Exactly solvable pieces for the spin-3/2 Heisenberg model on the pendant-spin trillium lattice, J = (1/2, 1)

Spins 3/2 sit on the infinite trillium lattice with one extra site hanging from every site. Its 3D cell has eight sites (A1 to A4, B1 to B4), and A2(0,0,−1) is A2 shifted by (0,0,−1) cells. Each cell's 16 bonds form two symmetry classes:
class 1, J₁ = 1/2: A1–A2, A1–A2(0,0,−1), A1–A3, A1–A3(0,1,0), A1–A4, A1–A4(1,0,0), A2–A3, A2–A3(1,0,0), A2–A4(1,0,1), A2–A4(1,−1,1), A3–A4(0,−1,0), A3–A4(0,−1,1) (making a connected net)
class 2, J₂ = 1: A1–B1, A2–B2, A3–B3, A4–B4 (to the pendant sites, making dimers)
H = Σ J Sᵢ·Sⱼ counts each bond once, with ħ = 1. Bound the ground-state energy per site, e.

Decimal bounds are rounded outwards (lower ones down, upper ones up). Gaps and percentages come from the printed numbers.

Let cₖ be the mean of ⟨S·S⟩ over class k. The classes have 3/2 and 1/2 bonds per site, so e = (3/4)c₁ + (1/2)c₂. An operator inequality on a small piece, averaged over its symmetry copies, constrains c₁ and c₂ in any state. Minimizing e under such constraints gives a lower bound. A piece's sites are numbered as listed, and a sum of spins shares its letter with its quantum number.

Single bonds allow −15/4 ≤ c₁, c₂ ≤ 9/4, so e ≥ −75/16, with the optimum c = (−15/4, −15/4).

Stars.
(a) On the two-arm star {A1, A2, B1}, K = S₂+S₃ and T = S₁+K give S₁·K = (1/2)T(T+1) − (1/2)K(K+1) − 15/8, with minimum −6 at (K, T) = (3, 3/2) (next −9/2 at (2, 1/2), then −7/2 at (3, 5/2)). Its bonds 1–2 (class 1) and 1–3 (class 2) give c₁ + c₂ ≥ −6, which the last optimum's −15/2 violates.
(b) On the three-arm star {A1, A2, A3, B1}, K = S₂+S₃+S₄ and T = S₁+K give S₁·K = (1/2)T(T+1) − (1/2)K(K+1) − 15/8, with minimum −33/4 at (K, T) = (9/2, 3) (next −27/4 at (7/2, 2), then −21/4 at (5/2, 1)). Its bonds 1–2, 1–3 (class 1) and 1–4 (class 2) give 2c₁ + c₂ ≥ −33/4, which the last optimum's −45/4 violates.
By (a) and (b), e = (1/4)(c₁ + c₂) + (1/4)(2c₁ + c₂) ≥ −3/2 − 33/16 = −57/16, now at c = (−9/4, −15/4).

Simplices.
(c) On the triangle {A1, A2, A3}, T = S₁+S₂+S₃ gives S₁·S₂ + S₁·S₃ + S₂·S₃ = (1/2)T(T+1) − 45/8, with minimum −21/4 at T = 1/2 (next −15/4 at 3/2, then −5/4 at 5/2). Its three bonds of class 1 give 3c₁ ≥ −21/4, which the last optimum's −27/4 violates.
By c₂ ≥ −15/4 and (c), e = (1/2)c₂ + (1/4)(3c₁) ≥ −15/8 − 21/16 = −51/16, now at c = (−7/4, −15/4).

Pieces with weighted inner bonds.
(d) On the tailed triangle {A1, B1, A2, A3}, K = S₃+S₄, L = S₂+K and T = S₁+L give 4S₁·L + 3S₃·S₄ = 2T(T+1) − 2L(L+1) + (3/2)K(K+1) − 75/4, with minimum −117/4 at (K, L, T) = (1, 5/2, 1) and (2, 7/2, 2) (next −105/4 at (0, 3/2, 0) and (3, 9/2, 3)). Its bonds 1–3, 1–4, 3–4 (class 1) and 1–2 (class 2), counted with their weights, give 11c₁ + 4c₂ ≥ −117/4, which the last optimum's −137/4 violates.
By c₂ ≥ −15/4 and (d), e = (5/22)c₂ + (3/44)(11c₁ + 4c₂) ≥ −75/88 − 351/176 = −501/176, now at c = (−57/44, −15/4).

Trial states give upper bounds.
Point the spins in a plane, with A1 at 0°, A2 at 120°, A3 at 240°, A4 at 120°, B1 at 180°, B2 at 300°, B3 at 60°, B4 at 300°, and turn them by 0°, 0° and 240° per cell along the three axes. Then c₁ = (9/4)cos 120° and c₂ = (9/4)cos 180°, so e ≤ −63/32 = −1.96875.
Put A3, A4, B1 and B2 down and A1, A2, B3 and B4 up in every cell. Then 8 of 12 and 4 of 4 bonds are antiparallel, so c = (−3/4, −9/4) and e ≤ −27/16 = −1.6875.
On each antiparallel bond of class 2, with i up and j down, now apply exp(−2iθ SˣᵢSʸⱼ), and write s = sin θ, u = cos θ. These gates commute, and a partner of spin S shortens a site's mean spin by u^(2S). Summing 2S over a site's partners gives m = 3. With g = uᵐ⁻¹, a gated bond's ⟨S·S⟩ is multiplied by gᵢgⱼ + s(gᵢ + gⱼ), and any other's by u^(2S) for each partner that its ends don't share:
  c₁ = −(3/4)u⁶
  c₂ = −(9/4)u⁴ − (9/2)su²
At s = 0.25, c ≈ (−0.617981, −3.032227) and e ≤ −1.9795.
Or isolate the bonds {A1, B1}, {A2, B2}, {A3, B3} and {A4, B4}, repeated in every cell. Rotation-averaged ground states make all other bonds vanish. So e ≤ (−4 × 15/4)/8 = −15/8 = −1.875.

Each row keeps the pieces above it, except in the last column. Gaps run from the exact fractions above to the −1.9795 of the gated state, relative to its magnitude.
pieces added | inequalities kept for these pieces (the strongest for each left side) | e ≥ | gap | e ≥ from these and single bonds
single bonds | 4 | −4.6875 | 137% | −4.6875
stars | 5 | −3.5625 | 80% | −3.5625
simplices | 1 | −3.1875 | 61% | −3.1875
pieces with weighted inner bonds | 17 | −2.8466 | 44% | −2.8466
Of the inequalities kept in all rows together, 19 aren't printed above, as no bound in the table needs them.

So −2.8466 ≤ e ≤ −1.9795. The gated state leaves slack 0.7178 in c₂ ≥ −15/4 and 10.3233 in (d). Multiplied by 5/22 and 3/44, that is 19% and 81% of the gap of 0.8671. With e ≤ −1.9795, the inequalities above force −1.750 ≤ c₁ ≤ −0.139; c₂ ≤ −1.334.